Three lower bounds compared for a linear rotor in an axial field

(a) A linear rotor has H = L² + V with V = −(1/4) cos θ + 2 cos³θ, in units of its rotational constant. E₀ is its lowest energy with L_z = 1. Bound E₀ by a solvable potential, by a factorization and by Temple's inequality.
(b) As in (a), with V = −4 cos θ + 2 cos³θ.

Bounds are rounded outwards (lower ones down, upper ones up), and energy variances are rounded up. Gaps, percentages and ratios of misses come from the rounded numbers as printed.

(a) Writing ψ = f(θ) sin θ e^(iϕ) turns H into −∇² + V on f, where ∇²f = f″ + 3f′ cot θ, with weight sin³θ, and V gains the constant 2. With c = cos θ ∈ [−1, 1] and the constant 2 included, V = 2c³ − c/4 + 2.

Without V, level n is n(n + 3). Since
  V − 1/4 = 2c³ − c/4 + 7/4 = (c + 1)[2(c − 1/2)² + 5/4] ≥ 0
min–max gives E₀ ≥ 1/4.

For real W(θ), integrating ‖f′ + Wf‖² by parts gives H = A†A + U, with A = d/dθ + W and U = V + div W − W², where div W = W′ + 3W cot θ. As A†A ≥ 0, E₀ ≥ inf U, and a number lies under U if the difference can be written with no negative term. With W = ac² sin θ, U = a²c⁶ − a²c⁴ + (6a + 2)c³ − (2a + 1/4)c + 2, and inf U is largest near a = −0.447. For W = −(2c²/5) sin θ,
  div W = 4c/5 − 12c³/5 and W² = 4c⁴/25 − 4c⁶/25
  U = 4c⁶/25 − 4c⁴/25 − 2c³/5 + 11c/20 + 2
  U − 1379/800 = (c + 3/4)²[(4/25)c²(c − 3/4)² + (1 − c)(41/100 − c/50) + 3/400] + (53/320)(c + 1/2)² ≥ 0
so E₀ ≥ 1379/800 > 1.7237.

Let E₁ be the next level in this sector. Without V, level n is n(n + 3). Since
  V − 1/4 = 2c³ − c/4 + 7/4 = (c + 1)[2(c − 1/2)² + 5/4] ≥ 0
min–max gives E₁ ≥ 4 + 1/4 = 17/4. If E₁ ≥ ρ, then (H − E₀)(H − ρ) ≥ 0, so a state of mean energy η < ρ and variance σ² gives Temple's bounds η − σ²/(ρ − η) ≤ E₀ ≤ η.

For f = 1 − c/5, (H − 2)f = −2c⁴/5 + 2c³ + c²/20 − 21c/20. Averaging over the normalized measure, ⟨cⁿ⁺²⟩/⟨cⁿ⟩ = (n + 1)/(n + 5) and odd moments vanish, so ⟨c²⟩ = 1/5, ⟨c⁴⟩ = 3/35, ⟨c⁶⟩ = 1/21 and ⟨c⁸⟩ = 1/33. Then
  ‖f‖² = ⟨c²/25 − 2c/5 + 1⟩ = 1/125 + 1 = 126/125
  (f, (H − 2)f) = ⟨2c⁵/25 − 4c⁴/5 + 199c³/100 + 13c²/50 − 21c/20⟩ = −12/175 + 13/250 = −29/1750
  ‖(H − 2)f‖² = ⟨4c⁸/25 − 8c⁷/5 + 99c⁶/25 + 26c⁵/25 − 1679c⁴/400 − 21c³/200 + 441c²/400⟩ = 4/825 + 33/175 − 5037/14000 + 441/2000 = 2501/46200
so η = 2 + (−29/1750)/(126/125) = 3499/1764 and σ² = (2501/46200)/(126/125) − (29/1764)² < 0.0535. Thus E₀ ≥ 3499/1764 − 0.0535/(17/4 − 3499/1764) > 1.9599.

So 1.9599 ≤ E₀ ≤ 1.9836, a gap of 0.64% of the height above the bottom of the well (3.73). Numerically (uncertified) E₀ ≈ 1.97906. On the same scale the lower bounds 0.2500, 1.7237 and 1.9599 miss it by 46%, 6.8% and 0.51%, and the upper by 0.12%. Here Temple's inequality comes 0.25536/0.01916 ≈ 13 times closer than the factorization.

(b) With c = cos θ ∈ [−1, 1] and the constant 2 included, V = 2c³ − 4c + 2.

Without V, level n is n(n + 3). Since
  V + 1/5 = 2c³ − 4c + 11/5 = (c − 4/5)²(2c + 44/15) + (4/15)(c − 11/10)² ≥ 0
min–max gives E₀ ≥ −1/5.

With W = (bc² + a) sin θ, U = b²c⁶ + (2ab − b²)c⁴ + (6b + 2)c³ + (a² − 2ab)c² + (4a − 2b − 4)c + 2 − a², and inf U is largest near a = 0.719 and b = −0.359. For W = (18/25 − 8c²/25) sin θ,
  div W = 88c/25 − 48c³/25 and W² = −64c⁶/625 + 352c⁴/625 − 612c²/625 + 324/625
  U = 64c⁶/625 − 352c⁴/625 + 2c³/25 + 612c²/625 − 12c/25 + 926/625
  U − 71/50 = (c − 1/4)²[(64/625)c²(c + 1/4)² + (1 − c)(344c/625 + 466/625) + 47/300] + (1/75)(c − 5/8)² ≥ 0
so E₀ ≥ 71/50 = 1.42.

Without V, level n is n(n + 3). Since
  V + 1/5 = 2c³ − 4c + 11/5 = (c − 4/5)²(2c + 44/15) + (4/15)(c − 11/10)² ≥ 0
min–max gives E₁ ≥ 4 − 1/5 = 19/5.

For f = 1 + 3c/4 + c²/4, (H − 2)f = c⁵/2 + 3c⁴/2 + c³ − c²/2 − c − 1/2. Averaging over the normalized measure, ⟨cⁿ⁺²⟩/⟨cⁿ⟩ = (n + 1)/(n + 5) and odd moments vanish, so ⟨c²⟩ = 1/5, ⟨c⁴⟩ = 3/35, ⟨c⁶⟩ = 1/21, ⟨c⁸⟩ = 1/33 and ⟨c¹⁰⟩ = 3/143. Then
  ‖f‖² = ⟨c⁴/16 + 3c³/8 + 17c²/16 + 3c/2 + 1⟩ = 3/560 + 17/80 + 1 = 341/280
  (f, (H − 2)f) = ⟨c⁷/8 + 3c⁶/4 + 15c⁵/8 + 17c⁴/8 + 3c³/8 − 11c²/8 − 11c/8 − 1/2⟩ = 1/28 + 51/280 − 11/40 − 1/2 = −39/70
  ‖(H − 2)f‖² = ⟨c¹⁰/4 + 3c⁹/2 + 13c⁸/4 + 5c⁷/2 − 3c⁶/2 − 9c⁵/2 − 13c⁴/4 + 3c²/2 + c + 1/4⟩ = 3/572 + 13/132 − 1/14 − 39/140 + 3/10 + 1/4 = 1303/4290
so η = 2 + (−39/70)/(341/280) = 526/341 and σ² = (1303/4290)/(341/280) − (156/341)² < 0.0402. Thus E₀ ≥ 526/341 − 0.0402/(19/5 − 526/341) > 1.5247.

So 1.5247 ≤ E₀ ≤ 1.5426, a gap of 0.48% of the height above the bottom of the well (3.72). Numerically (uncertified) E₀ ≈ 1.53949. On the same scale the lower bounds −0.2000, 1.4200 and 1.5247 miss it by 47%, 3.2% and 0.40%, and the upper by 0.084%. Here Temple's inequality comes 0.11949/0.01479 ≈ 8.1 times closer than the factorization.